First stop band for sound in a laminate of four layers

Longitudinal waves cross an infinite laminate of period 1, obeying −(p u′)′ = λ w u with λ = (2πν)². Its layers have thicknesses d = 0.1, 0.5, 0.1 and 0.3, moduli p = 50, 5, 50 and 20, and densities w = 12, 5, 12 and 1. Bound the frequencies ν₁ and ν₂ at the edges of the first gap.

Bounds are rounded outwards (lower ones down, upper ones up). Percentages come from the printed numbers, and those after “at least” are rounded down.

The edges are the two lowest antiperiodic eigenvalues λⱼ = 1/xⱼ, and by Hadamard's theorem the period's transfer matrix has (2 + tr T)/4 = Π(1 − λxⱼ). A layer with r = d/p, m = wd and φ² = λrm multiplies (u, pu′) by [[cos φ, r sin φ/φ], [−λm sin φ/φ, cos φ]]. The running product T is a power series with exact rational coefficients, shown here cut short and rounded:

through layer | r | m | T₁₁ | T₁₂ | T₂₁ | T₂₂
1 | 0.002 | 1.2 | 1 − 0.0012λ + 2.4000×10⁻⁷λ² | 0.002 − 0.0000008λ | −1.2λ + 0.00048λ² | 1 − 0.0012λ + 2.4000×10⁻⁷λ²
2 | 0.1 | 2.5 | 1 − 0.2462λ + 0.0078024λ² | 0.102 − 0.0045375λ | −3.7λ + 0.25765λ² | 1 − 0.1312λ + 0.0029647λ²
3 | 0.002 | 1.2 | 1 − 0.2548λ + 0.0086163λ² | 0.104 − 0.0049231λ | −4.9λ + 0.55801λ² | 1 − 0.2548λ + 0.0086163λ²
4 | 0.015 | 0.3 | 1 − 0.33055λ + 0.017616λ² | 0.119 − 0.0089903λ | −5.2λ + 0.64570λ² | 1 − 0.28825λ + 0.010691λ²

The full, unrounded product has
(2 + tr T)/4 ≈ 1 − 0.1547 λ + 0.007076628 λ² − 0.0001253184 λ³ + 1.139978×10⁻⁶ λ⁴ − 6.206994×10⁻⁹ λ⁵ + …

The xⱼ are the Green's operator's eigenvalues, all positive, and Newton's identities give its traces sₙ = Σ xⱼⁿ:
s₁ = Σr Σm/4 = 0.119×5.2/4 = 0.1547
s₂ ≈ 0.1547 s₁ − 0.007076628 × 2 ≈ 0.009778834
s₃ ≈ 0.1547 s₂ − 0.007076628 s₁ + 0.0001253184 × 3 ≈ 0.0007939865
s₄ ≈ 0.1547 s₃ − 0.007076628 s₂ + 0.0001253184 s₁ − 1.139978×10⁻⁶ × 4 ≈ 6.845539×10⁻⁵
s₅ ≈ 0.1547 s₄ − 0.007076628 s₃ + 0.0001253184 s₂ − 1.139978×10⁻⁶ s₁ + 6.206994×10⁻⁹ × 5 ≈ 6.051450×10⁻⁶

Since x₁ ≤ s₁, ν₁ ≥ 0.404 (Lyapunov, Krein). The ratio sₙ/sₙ₋₁ bounds x₁ from below, being a weighted mean of the xⱼ. Likewise the roots of (s₃ − xs₂)(s₅ − xs₄) = (s₄ − xs₃)² are Ritz values, and bound x₁ and x₂ from below. From these s₂ to s₅, x² − 0.123681x + 0.00304183 ≈ 0, so x₁ ≥ 0.089812 and x₂ ≥ 0.0338. Each leaves less of s₅ for the other: x₁⁵ + x₂⁵ ≤ s₅, with x₂ ≤ x₁, gives x₁ ≤ 0.090311 and x₂ ≤ 0.0461. The exact traces confirm all four. Without rounding, in terms of ν = 1/(2π√x), and ending at other traces, against a true gap of about 0.2739 (uncertified, from the roots of 2 + tr T):

last trace | ν₁ | ν₂ | share of the gap proved
1 | ≥ 0.404 | ≥ 0.572 | none
2 | [0.506, 0.634] | ≥ 0.601 | none
3 | [0.523, 0.559] | ≥ 0.630 | 25.9%
4 | [0.527, 0.539] | [0.672, 1.244] | 48.6%
5 | [0.5296, 0.5311] | [0.741, 0.865] | 76.6%
6 | [0.52998, 0.53013] | [0.785, 0.815] | 93.1%
7 | [0.530029, 0.530042] | [0.7998, 0.8061] | 98.5%
8 | [0.5300332, 0.5300343] | [0.8030, 0.8044] | 99.7%
9 | [0.5300335, 0.5300337] | [0.80374, 0.80401] | 99.9%

Nine traces take 15 ms and forbid 0.5300337 < ν < 0.80374, a band 41% as wide as its central frequency. By their upper bounds, the two edges supply at least 58% and 25% of s₁, and 92% and 7.5% of s₃. The travel time is Σ√(rm) ≈ 0.0490 + 0.500 + 0.0490 + 0.0671, so Bragg's condition gives ν ≈ 0.752, inside the gap.